Two qubits with XX coupling, and one mode with transverse coupling

With Pauli matrices X, Y, Z and an untruncated oscillator a, in units of a's quantum,
H = Z₁ + Z₂ − 0.25X₁X₂ + a†a + 0.8X₂(a + a†).
Bound the ground energy E from below, by sums of squares and by constraints on the ground state's moments.

Bounds are rounded outwards (lower ones down, upper ones up). Gaps and percentages come from the printed numbers, unless stated otherwise.

H is real and commutes with Z₁Z₂(−1)^(a†a). A Ritz state with up to 8 quanta gives E ≤ −2.26968525, which is S ≈ 0.254 below the uncoupled level at −2.016. Dropping the square A†A with A = 0.8X₂ + a leaves −0.64 + Z₁ + Z₂ − 0.25X₁X₂, so E ≥ −2.6556, a gap of 1.5 S.

Any other squares A†A may be dropped too, if what remains acts on the qubits alone. Letting A combine a, a† and qubit operators of the same symmetry gives −2.3055, closing 91% of that gap. Further terms in A, the best pair first, with the runners-up in brackets:
Z₁Z₂a and Z₁Z₂a†: −2.2746, 99% closed (in their place, the pair with Z₂a would reach about −2.2751 and that with Y₁Y₂a −2.2961).

Pruned and rounded, such a certificate is H = R + Σ Qᵢⱼvᵢ†vⱼ, with Q positive semidefinite and given by its lower triangle:
v = (X₂, iY₁Z₂, iZ₁Y₂, a, a†, Z₁Z₂a, Z₁Z₂a†),
Q = [0.675; −0.068, 0.012; 0.54, −0.057, 0.522; 0.407, −0.02, 0.237, 0.474; 0.137, −0.02, 0.115, 0.036, 0.044; −0.003, 0.017, 0.16, −0.036, −0.036, 0.45; 0.119, −0.017, 0.096, 0.036, 0.036, −0.036, 0.032].
Expanding reproduces H's terms with oscillators, here up to adjoints:
X₂a: 0.407 + 0.137 + 0.16 + 0.096 = 0.8
a†a: 0.474 + 0.044 + 0.45 + 0.032 = 1
X₁a: 0.017 − 0.017 = 0
iY₁Z₂a: 0.02 − 0.02 = 0
iZ₁Y₂a: 0.003 + 0.119 − 0.237 + 0.115 = 0
a²: 0.036 − 0.036 = 0
Z₁Z₂a²: 0.036 − 0.036 = 0
Z₁Z₂a†a: −2·0.036 + 2·0.036 = 0
What remains is R = −1.285 + Z₁ + Z₂ − 0.136(X₁X₂ − Y₁Y₂) + 1.008Z₁Z₂, whose lowest eigenvalue gives E ≥ −2.296. This short version closes 93% of the first gap.

Allowing every A that is linear in the oscillator is the same as minimizing ⟨H⟩ over moments of degree 2 with all ⟨A†A⟩ ≥ 0, and gives −2.2745. An eigenstate also has ⟨[H, O]⟩ = 0, which that optimum violates. Of the most violated cases, these four gain most, with shares from unrounded bounds:
[H, iY₁X₂a†a] = 0.8i(Y₁a − Y₁a†) + 0.5Z₁a†a + 2(X₁X₂a†a − Y₁Y₂a†a) has the mean −0.021. Imposed alone, it closes 15% of what is left.
[H, X₁X₂a²] = −1.6X₁a − 2X₁X₂a² + 2i(X₁Y₂a² + Y₁X₂a²) has the mean 0.037. Imposed alone, it closes 13% of what is left.
[H, Z₁X₂a] = −0.8Z₁ + 0.5iY₁a − Z₁X₂a + 2iZ₁Y₂a has the mean −0.027. Imposed alone, it closes 8.4% of what is left.
[H, X₂a] = −0.8 − X₂a + 2iY₂a has the mean 0.025. Imposed alone, it closes 7.0% of what is left.
A ground state has ⟨O†[H, O]⟩ ≥ 0 as well, since O cannot lower its energy. One case limits the fourth moment:
O = a²: ⟨1.6X₂a†²a + 2a†²a²⟩ ≤ 0.

In the table O runs over the products whose commutator fits the degree, and ⟨Oᵢ†[H, Oⱼ]⟩ is a positive matrix.
constraints | moments | lower bound | gap/S | time
degree 2: squares | 27 | −2.2745 | 0.019 | 10 ms
and [H, O] | 27 | −2.2711 | 0.0056 | 20 ms
and O†[H, O] | 27 | −2.2696863* | 4.1e-6 | 60 ms
degree 4: squares alone | 65 | −2.2745 | 0.019 | 50 ms
and O†[H, O] for O = a² | 65 | −2.269758 | 2.9e-4 | 40 ms
and [H, O] | 65 | −2.269709 | 9.4e-5 | 40 ms
and O†[H, O] | 65 | −2.26968529* | 1.6e-7 | 0.1 s
*Proved, but the solver was too inaccurate to tell whether these constraints give more.
Squares of degree 4 alone gain nothing, as their quartic terms cannot cancel. The solver's residuals are bounded with the ground state's ‖aᵏψ‖ ≤ 0.8ᵏ, which follows from taking those powers for O. Maximizing ⟨H⟩ under the last row's constraints gives E ≤ −2.2696852 with no trial state.

With ⟨H⟩ held below the Ritz bound, the sixth row encloses these moments of the equal mixture of ground states:
moment | first row's optimum (uncertified) | proved
⟨Z₁⟩ | −0.988 | [−0.9876, −0.9875]
⟨Z₂⟩ | −0.803 | [−0.8116, −0.8114]
⟨X₁X₂⟩ | 0.150 | [0.1500, 0.1502]
⟨X₂a⟩ | −0.397 | [−0.3758, −0.3756]
⟨a²⟩ | 0.318 | [0.3005, 0.3007]
⟨a†a⟩ | 0.189 | [0.1680, 0.1682]